Which occupied and virtual blocks of T1 and T2 matter: the valence electrons of hydrogen sulfide

Hydrogen sulfide (H₂S, SMILES S). Bond lengths in Å: S–H2, S–H3 1.33. We keep 8 electrons in 7 localized RHF/6-31G* orbitals, and freeze the other 10. Filled in the mean field: 1 = σ(S–H2), 2 = σ(S–H3), 3 = sp(S), 4 = p(S). Empty: 5 = σ*(S–H2), 6 = σ*(S–H3), 7 = outer p(S). Outer orbitals lie beyond the valence shells.

H = Σ h_pq E_pq + ½ Σ (pq|rs)(E_pq E_rs − δ_qr E_ps), where E_pq = a_p†a_q + b_p†b_q, and a and b annihilate up and down electrons. Our bounds are for this finite model, defined by these rounded integrals, with h_pq = h_qp, (pq|rs) = (qp|rs) = (rs|pq) and all others zero. Repulsion integrals under 15 were replaced by their mean field. All energies are in millihartree.
h11 = −3547, h22 = −3547, h33 = −3487, h44 = −3186, h55 = −2740, h66 = −2740, h77 = −2161, h12 = −156, h13 = −212, h15 = −343, h16 = −89, h23 = −212, h25 = −89, h26 = −343, h35 = −76, h36 = −76, h47 = 597, h56 = 66
(11|11) = 635, (11|22) = 361, (11|33) = 366, (11|44) = 393, (11|55) = 547, (11|66) = 353, (11|77) = 327, (22|22) = 635, (22|33) = 366, (22|44) = 393, (22|55) = 353, (22|66) = 547, (22|77) = 327, (33|33) = 574, (33|44) = 449, (33|55) = 384, (33|66) = 384, (33|77) = 366, (44|44) = 462, (44|55) = 379, (44|66) = 379, (44|77) = 374, (55|55) = 527, (55|66) = 344, (55|77) = 319, (66|66) = 527, (66|77) = 319, (77|77) = 329
(13|13) = 19, (14|14) = 26, (15|15) = 133, (16|16) = 15, (23|23) = 19, (24|24) = 26, (25|25) = 15, (26|26) = 133, (34|34) = 78, (35|35) = 45, (36|36) = 45, (37|37) = 24, (45|45) = 20, (46|46) = 20, (47|47) = 68, (56|56) = 15
(11|12) = 19, (11|13) = 32, (11|15) = −44, (11|16) = 17, (11|25) = 29, (11|26) = 61, (11|35) = 65, (11|47) = −79, (22|12) = 19, (22|15) = 61, (22|16) = 29, (22|23) = 32, (22|25) = 17, (22|26) = −44, (22|36) = 65, (22|47) = −79, (33|15) = 86, (33|26) = 86, (33|35) = −21, (33|36) = −21, (33|47) = −106, (33|56) = −26, (44|13) = 19, (44|15) = 69, (44|23) = 19, (44|26) = 69, (44|47) = −100, (55|15) = −55, (55|25) = 18, (55|26) = 59, (55|35) = 40, (55|47) = −76, (66|15) = 59, (66|16) = 18, (66|26) = −55, (66|36) = 40, (66|47) = −76, (77|15) = 48, (77|26) = 48, (77|47) = −63
(13|15) = 17, (13|35) = 24, (13|36) = −15, (14|34) = 22, (14|45) = 19, (14|57) = −15, (15|26) = 23, (15|47) = −37, (23|26) = 17, (23|35) = −15, (23|36) = 24, (24|34) = 22, (24|46) = 19, (24|67) = −15, (26|47) = −37, (34|37) = −32, (34|45) = 16, (34|46) = 16, (34|57) = −18, (34|67) = −18, (35|36) = −20

We want the energy E of the lowest singlet to within 0.07, using only some blocks of the three-index conditions. A block takes each factor from one class of the mean field's orbitals: occupied (o), {1,2,3,4}; virtual (v), {5,6,7}. The variational 2-RDM (two-electron reduced density matrix) lower bound, or bootstrap, is a semidefinite program. Its unknowns are the one- and two-body moments (expectation values), and it minimizes ⟨H⟩ under conditions that the true state meets. The moments that it finds, the minimizer, need not be those of any state. They can be taken real, and averaged over spin rotations and the changes of orbitals' signs that leave H unchanged. We start with the sum rules ⟨N⟩ = 8, ⟨E_pq N⟩ = 8⟨E_pq⟩ and ⟨S²⟩ = 0, and with ⟨O†O⟩ ≥ 0 for every O that removes two electrons (the P condition), adds two (Q) or moves one (G). At each step we try further conditions, shortlist them, and from that list keep the cheapest that meets the target, or else the cheapest that gains at least nine tenths as much as the best. A new block can be a matrix of its own, or share one with other blocks, which adds the entries between them. If it joins the last matrix that we kept, we count only the rise in cost.

For orbital 1, say, α1 = a1†a1, β1 = b1†b1, α1′ = 1 − α1, n1 = E11, m1 = 2 − n1, S1 is its spin, and z1 and d1 project on zero and double occupation. A configuration lists the number of electrons in each orbital. The upper bound comes from a trial state, here the lowest singlet eigenvector, at −16292.408. Its main configurations, with their weights rounded down, are 2222000 97.1%, 0222200 0.88%, 2022020 0.88%, 2220002 0.23%, 1221101 0.17%, 2121011 0.17%. Numbers are computed in floating point unless they are called proved. Proved bounds are rounded outwards. Unproved energies and gains can be off by 1 in their last digit, as we round them so that they add up. Working uses the printed numbers, an expectation value given without working uses the unrounded moments, and a 0 may be a small number rounded.

Step 1. P, Q and G give −16294.671, which leaves a gap of 2.263. We show a few of the moments, rounded, in units of 10⁻⁴. We mostly pick ones that differ a lot from the trial state's, or that a test below depends on.
moment | meaning | trial state | minimizer
z4 | p(S) empty | 29 | 40
m1n6 | holes in σ(S–H2) times electrons in σ*(S–H3) | 16 | 90
m3n7 | holes in sp(S) times electrons in outer p(S) | 6 | 57
m4n7 | holes in p(S) times electrons in outer p(S) | 134 | 176
n5n6 | electrons in σ*(S–H2) times electrons in σ*(S–H3) | 17 | 107
S4·S5 | spin correlation of p(S) and σ*(S–H2) | 1 | 9
E74² | a pair from p(S) to outer p(S) | −984 | −1072
Against the trial state, the minimizer changes the terms of H that move no electrons by +4.31. Among the others, it saves most on moving a pair from p(S) to outer p(S) (−0.60), then a pair from σ(S–H2) to σ*(S–H3) (−0.46), then a pair from σ(S–H3) to σ*(S–H2) (−0.46).
With K = n5 + n6 + n7 electrons excited, ⟨K(K − 1)⟩/⟨K⟩ would be 1 for double excitations alone. It is 1.04 in the trial state and 1.77 in the minimizer, whose excitations come in larger bunches.

To find the numbered tests, we scan thousands of simple three-index inequalities at the minimizer, and pick a few that it breaks, favouring short ones with a large estimated gain.

Erdahl's T2 condition is ⟨O†O + OO†⟩ ≥ 0 for any sum O of products of a creator followed by two annihilators. The three-body terms cancel.
(1) This tests the spins and occupations of p(S), σ*(S–H2) and outer p(S) with the T2 operators u = b4†a4a7, v = b5†a5a7 and w = b6†a6a7, writing (u,v) for ⟨u†v + vu†⟩.
(u,u) = ⟨α4β4′α7 + α4′β4α7′⟩ = ⟨α4′ − α4′β4′ − α4′α7 + β4′α7⟩ = 55 − 40 − 53 + 35 = −3, which is already impossible
(v,v) = ⟨α5β5′α7 + α5′β5α7′⟩ = ⟨β5 − α5β5 + α5α7 − β5α7⟩ = 134 − 121 + 20 − 27 = 6
(w,w) = ⟨α6β6′α7 + α6′β6α7′⟩ = ⟨β6 − α6β6 + α6α7 − β6α7⟩ = 134 − 121 + 20 − 27 = 6
(u,v) = ⟨−a4†b5†b4a5⟩ = 6
(u,w) = ⟨−a4†b6†b4a6⟩ = 6
(v,w) = ⟨−a5†b6†b5a6⟩ = −4
For O = 2u − v − w, (O,O) = 4(−3) + 6 + 6 − 4(6) − 4(6) + 2(−4) = −56, which is impossible. The trial state gives 16.5.

T1 is like T2, but for products of three annihilators.
(2) This tests the spins and occupations of sp(S), p(S) and outer p(S) with the T1 operators u = a3a4b7 and v = a3b4a7.
(u,u) = ⟨α3α4β7 + α3′α4′β7′⟩ = ⟨β7 + α3′α4′ − α3′β7 − α4′β7⟩ = 53 + 9 − 14 − 35 = 13
(v,v) = ⟨α3β4α7 + α3′β4′α7′⟩ = ⟨α7 + α3′β4′ − α3′α7 − β4′α7⟩ = 53 + 9 − 14 − 35 = 13
(u,v) = ⟨−a4†b7†b4a7⟩ = −17
For O = u + v, (O,O) = 13 + 13 + 2(−17) = −8, which is impossible. The trial state gives 0.2.

A condition's cost is its number of Lagrange multipliers: one for an equation or inequality, and r(r + 1)/2 for each spin block with r rows, which makes 3724 for P, Q and G. Its least eigenvalue is that of its matrix at the current minimizer, in the moments' units, with a row for each distinct product of operators. Its gain is the rise in the bound when we add it and solve again.
condition | cost | least eigenvalue | gain
T1 on ooo | 220 | 9747 | 0.000
T1 on oov | 1347 | −24 | 0.673
T1 on ovv | 744 | −25 | 0.423
T1 on vvv | 37 | 9743 | 0.000
T2 on o†oo | 2380 | −1.7 | 0.005
T2 on o†ov | 5832 | −22 | 0.737
T2 on o†vv | 744 | 9729 | 0.000
T2 on v†oo | 1347 | 9732 | 0.000
T2 on v†ov | 3294 | −22 | 0.538
T2 on v†vv | 423 | 0.67 | 0.000
We keep T1 on oov, and the gap falls to 1.590.

Step 2. The unit is now 10⁻⁵.
moment | meaning | trial state | minimizer
z4 | p(S) empty | 293 | 368
m4n7 | holes in p(S) times electrons in outer p(S) | 1345 | 1584
n5n6 | electrons in σ*(S–H2) times electrons in σ*(S–H3) | 169 | 873
S5·S6 | spin correlation of σ*(S–H2) and σ*(S–H3) | −47 | −141
E71E54 | electrons from σ(S–H2) to outer p(S) and from p(S) to σ*(S–H2) | −3708 | −2057
⟨K(K − 1)⟩/⟨K⟩ is 1.40, against 1.04 in the trial state.

(3) This tests the amplitude for moving an electron from sp(S) to σ*(S–H2) with the T1 operators u = a4b5a7, v = b3a4a7 and w = a1a7b7.
(u,u) = ⟨α4β5α7 + α4′β5′α7′⟩ = ⟨α4′ − α4′β5 − α4′α7 + β5α7⟩ = 532 − 175 − 488 + 138 = 7
(v,v) = ⟨β3α4α7 + β3′α4′α7′⟩ = ⟨α7 + β3′α4′ − β3′α7 − α4′α7⟩ = 508 + 36 − 48 − 488 = 8
(w,w) = ⟨α1α7β7 + α1′α7′β7′⟩ = ⟨α1′ − α1′α7 − α1′β7 + α7β7⟩ = 1121 − 74 − 111 + 297 = 1233
(u,v) = ⟨b5†b3α4′ − b5†b3α7⟩ = −37 − (−6) = −31
(u,w) = ⟨−a1†b7†b5a4⟩ = −130
(v,w) = ⟨a1†b7†b3a4⟩ = −4
For O = 8u + 7v + w, (O,O) = 64(7) + 49(8) + 1233 + 112(−31) + 16(−130) + 14(−4) = −3535, which is impossible. The trial state gives 2396.

(4) This tests the amplitude for moving two electrons from p(S) and σ*(S–H2) to σ(S–H2) and outer p(S) with the T2 operators u = b4†a4a7, v = b2†a2a7 and w = b1†a4a5.
(u,u) = ⟨α4β4′α7 + α4′β4α7′⟩ = ⟨α4′ − α4′β4′ − α4′α7 + β4′α7⟩ = 532 − 368 − 488 + 304 = −20, which is already impossible
(v,v) = ⟨α2β2′α7 + α2′β2α7′⟩ = ⟨α2′ − α2′β2′ − α2′α7 + β2′α7⟩ = 1121 − 972 − 74 + 111 = 186
(w,w) = ⟨β1′α4α5 + β1α4′α5′⟩ = ⟨α4′ − β1′α4′ + β1′α5 − α4′α5⟩ = 532 − 125 + 1004 − 132 = 1279
(u,v) = ⟨−a2†b4†b2a4⟩ = −40
(u,w) = ⟨−a7†b1†b4a5⟩ = −130
(v,w) = 0
For O = 11u + 2v + w, (O,O) = 121(−20) + 4(186) + 1279 + 44(−40) + 22(−130) + 4(0) = −5017, which is impossible. The trial state gives 1209.

From here on we list a block on its own only if its least eigenvalue is negative, and among the six lowest for single blocks. We try only a few shared matrices: up to five that add a block to the last matrix that we kept and, from step 3, up to two that pair new blocks of the other type, T1 or T2. Where there are more to choose from, we compare their least eigenvalues, and favour low ones. We solve with 12 conditions, and list 7.
condition | cost | least eigenvalue | gain
T1 on ovv | 744 | −32 | 0.051
T2 on o†oo | 2380 | −25 | 0.011
T2 on o†ov | 5832 | −71 | 0.280
T2 on v†ov | 3294 | −93 | 0.172
T1 on oov and ooo in one matrix | 1252 | −5.9 | 0.012
T1 on oov and ovv in one matrix | 2688 | −123 | 0.429
T1 on oov and vvv in one matrix | 439 | −46 | 0.134
The last addition has cut the gain of T1 on ovv from 0.423 to 0.051. We keep T1 on oov and ovv in one matrix, and the gap falls to 1.161.

Step 3.
moment | meaning | trial state | minimizer
z4 | p(S) empty | 293 | 349
m3m4 | holes in sp(S) times holes in p(S) | 7 | 248
n5n6 | electrons in σ*(S–H2) times electrons in σ*(S–H3) | 169 | 532
S4·S7 | spin correlation of p(S) and outer p(S) | −271 | −272
E71E54 | electrons from σ(S–H2) to outer p(S) and from p(S) to σ*(S–H2) | −3708 | −2897
⟨K(K − 1)⟩/⟨K⟩ is 1.28, against 1.04 in the trial state.

(5) This tests a diagonal element of T2 on p(S) and outer p(S), with u = b4†a4a7.
(u,u) = ⟨α4β4′α7 + α4′β4α7′⟩ = ⟨α4′ − α4′β4′ − α4′α7 + β4′α7⟩ = 514 − 349 − 470 + 288 = −17, which is impossible. The trial state gives 1.5.

We solve with 12 conditions, and list 7.
condition | cost | least eigenvalue | gain
T2 on o†oo | 2380 | −14 | 0.006
T2 on o†ov | 5832 | −66 | 0.192
T2 on v†ov | 3294 | −27 | 0.050
T1 on oov, ovv and ooo in one matrix | 2020 | −57 | 0.417
T1 on oov, ovv and vvv in one matrix | 739 | −34 | 0.108
T2 on o†ov and v†oo in one matrix | 12651 | −79 | 0.380
T2 on o†oo and o†ov in one matrix | 15508 | −74 | 0.277
We keep T1 on oov, ovv and ooo in one matrix, and the gap falls to 0.744.

Step 4.
moment | meaning | trial state | minimizer
z4 | p(S) empty | 293 | 329
m1n6 | holes in σ(S–H2) times electrons in σ*(S–H3) | 159 | 490
n5n6 | electrons in σ*(S–H2) times electrons in σ*(S–H3) | 169 | 587
S4·S5 | spin correlation of p(S) and σ*(S–H2) | 11 | 33
E74² | a pair from p(S) to outer p(S) | −9838 | −10156
Against the trial state, the minimizer changes the terms of H that move no electrons by +1.64. Among the others, it saves most on moving a pair from p(S) to outer p(S) (−0.22), then two electrons from σ(S–H2) and p(S) to σ*(S–H2) and outer p(S) (−0.17), then two electrons from σ(S–H3) and p(S) to σ*(S–H3) and outer p(S) (−0.17).
⟨K(K − 1)⟩/⟨K⟩ is 1.27, against 1.04 in the trial state.

(6) This tests the spins and occupations of p(S), σ*(S–H2) and outer p(S) with the T2 operators u = b4†a4a7, v = b5†a5a7 and w = b6†a6a7.
(u,u) = ⟨α4β4′α7 + α4′β4α7′⟩ = ⟨α4′ − α4′β4′ − α4′α7 + β4′α7⟩ = 514 − 329 − 455 + 271 = 1
(v,v) = ⟨α5β5′α7 + α5′β5α7′⟩ = ⟨β5 − α5β5 + α5α7 − β5α7⟩ = 1272 − 1137 + 75 − 92 = 118
(w,w) = ⟨α6β6′α7 + α6′β6α7′⟩ = ⟨β6 − α6β6 + α6α7 − β6α7⟩ = 1272 − 1137 + 75 − 92 = 118
(u,v) = ⟨−a4†b5†b4a5⟩ = 22
(u,w) = ⟨−a4†b6†b4a6⟩ = 22
(v,w) = ⟨−a5†b6†b5a6⟩ = −44
For O = 5u − v − w, (O,O) = 25(1) + 118 + 118 − 10(22) − 10(22) + 2(−44) = −267, which is impossible. The trial state gives 111.

We solve with 10 conditions, and list 6.
condition | cost | least eigenvalue | gain
T2 on o†oo | 2380 | −4.5 | 0.001
T2 on o†ov | 5832 | −22 | 0.064
T2 on v†ov | 3294 | −29 | 0.027
T1 on oov, ovv, ooo and vvv in one matrix | 903 | −17 | 0.048
T2 on o†ov and v†oo in one matrix | 12651 | −47 | 0.189
T2 on o†ov and v†ov in one matrix | 17766 | −39 | 0.156
We keep T2 on o†ov and v†oo in one matrix, and the gap falls to 0.555.

Step 5.
moment | meaning | trial state | minimizer
d7 | outer p(S) doubly occupied | 258 | 277
m3m4 | holes in sp(S) times holes in p(S) | 7 | 77
n5n6 | electrons in σ*(S–H2) times electrons in σ*(S–H3) | 169 | 333
E74² | a pair from p(S) to outer p(S) | −9838 | −10121
E64E76 | electrons from p(S) to σ*(S–H3) and from σ*(S–H3) to outer p(S) | 28 | 12

(7) This tests the spins and occupations of σ(S–H2), p(S) and outer p(S) with the T2 operators u = b7†a4a7, v = b1†a1a4 and w = b6†a6a7.
(u,u) = ⟨α4α7β7′ + α4′α7′β7⟩ = ⟨α7 − α4′α7 + α4′β7 − α7β7⟩ = −2, which is already impossible
(v,v) = ⟨α1β1′α4 + α1′β1α4′⟩ = ⟨β1′ − α1′β1′ + α1′α4′ − β1′α4′⟩ = 150
(w,w) = ⟨α6β6′α7 + α6′β6α7′⟩ = ⟨β6 − α6β6 + α6α7 − β6α7⟩ = 135
(u,v) = ⟨a1†b7†b1a7⟩ = −12
(u,w) = ⟨−a6†b7†b6a4⟩ = 10
(v,w) = 0
For O = 13u + v − w, (O,O) = 169(−2) + 150 + 135 + 26(−12) − 26(10) − 2(0) = −625, which is impossible. The trial state gives 318.

We solve with 9 conditions, and list 5.
condition | cost | least eigenvalue | gain
T2 on v†ov | 3294 | −5.2 | 0.008
T2 on o†ov, v†oo and o†oo in one matrix | 13180 | −23 | 0.127
T2 on o†ov, v†oo and o†vv in one matrix | 6720 | −11 | 0.060
T2 on o†ov, v†oo and v†ov in one matrix | 16038 | −18 | 0.140
T2 on o†ov, v†oo and v†vv in one matrix | 4905 | −15 | 0.116
We keep T2 on o†ov, v†oo and o†oo in one matrix, and the gap falls to 0.428.

Step 6.
moment | meaning | trial state | minimizer
d7 | outer p(S) doubly occupied | 258 | 274
m3m4 | holes in sp(S) times holes in p(S) | 7 | 72
n5n6 | electrons in σ*(S–H2) times electrons in σ*(S–H3) | 169 | 286
S4·S7 | spin correlation of p(S) and outer p(S) | −271 | −274
E74² | a pair from p(S) to outer p(S) | −9838 | −10085

(8) This tests the spins and occupations of σ(S–H2), p(S) and outer p(S) with the T2 operators u = b7†a4a7 and v = b1†a1a4.
(u,u) = ⟨α4α7β7′ + α4′α7′β7⟩ = ⟨α7 − α4′α7 + α4′β7 − α7β7⟩ = −2, which is already impossible
(v,v) = ⟨α1β1′α4 + α1′β1α4′⟩ = ⟨β1′ − α1′β1′ + α1′α4′ − β1′α4′⟩ = 150
(u,v) = ⟨a1†b7†b1a7⟩ = −12
For O = 13u + v, (O,O) = 169(−2) + 150 + 26(−12) = −500, which is impossible. The trial state gives 205.

We solve with 7 conditions, and list 4.
condition | cost | least eigenvalue | gain
T2 on v†ov | 3294 | −5.0 | 0.007
T2 on o†ov, v†oo, o†oo and o†vv in one matrix | 9312 | −15 | 0.044
T2 on o†ov, v†oo, o†oo and v†ov in one matrix | 21510 | −18 | 0.124
T2 on o†ov, v†oo, o†oo and v†vv in one matrix | 6849 | −20 | 0.171
We keep T2 on o†ov, v†oo, o†oo and v†vv in one matrix, and the gap falls to 0.257.

Step 7. The unit is now 10⁻⁴.
moment | meaning | trial state | minimizer
m4 | holes in p(S) | 95 | 99
n5 | electrons in σ*(S–H2) | 246 | 249
n5n6 | electrons in σ*(S–H2) times electrons in σ*(S–H3) | 17 | 23
E74² | a pair from p(S) to outer p(S) | −984 | −998
E51E74 | electrons from σ(S–H2) to σ*(S–H2) and from p(S) to outer p(S) | 846 | 857
Against the trial state, the minimizer changes the terms of H that move no electrons by +0.755. Among the others, it saves most on moving a pair from p(S) to outer p(S) (−0.099), then two electrons from σ(S–H2) and p(S) to σ*(S–H2) and outer p(S) (−0.078), then two electrons from σ(S–H3) and p(S) to σ*(S–H3) and outer p(S) (−0.078).

We solve with 5 conditions, and list 2.
condition | cost | least eigenvalue | gain
T2 on o†ov, v†oo, o†oo, v†vv and o†vv in one matrix | 10392 | −1.3 | 0.035
T2 on o†ov, v†oo, o†oo, v†vv and v†ov in one matrix | 23778 | −1.9 | 0.138
We keep T2 on o†ov, v†oo, o†oo, v†vv and v†ov in one matrix, and the gap falls to 0.119.

We stop here, at our limit of seven steps.

T2′ extends T2 by letting each of its two squares add its own single annihilators, on any of the same orbitals, to O.
These seven additions cost 62513, and fall short of the target. Leaving out each matrix in turn would lose 0.005 and 0.625. For comparison, P, Q and G would leave 0.696 with all of T1 at a cost of 6958, or 0.046 with all of T2′ at a cost of 74781.

For the conditions that we kept, the Lagrange multipliers write H as a constant plus terms with nonnegative expectation values (a sum-of-squares certificate, too long to print). Rounding them and the trial state, checking in exact arithmetic and rounding the result outwards proves −16292.527 ≤ E ≤ −16292.407.
Evaluating the certificate in the trial state shows where the remaining gap is, rounded so as to add up: 0.010 in Q, 0.021 in G, 0.006 in T1 on oov, ovv and ooo in one matrix and 0.082 in T2 on o†ov, v†oo, o†oo, v†vv and v†ov in one matrix. The other condition has under 0.001.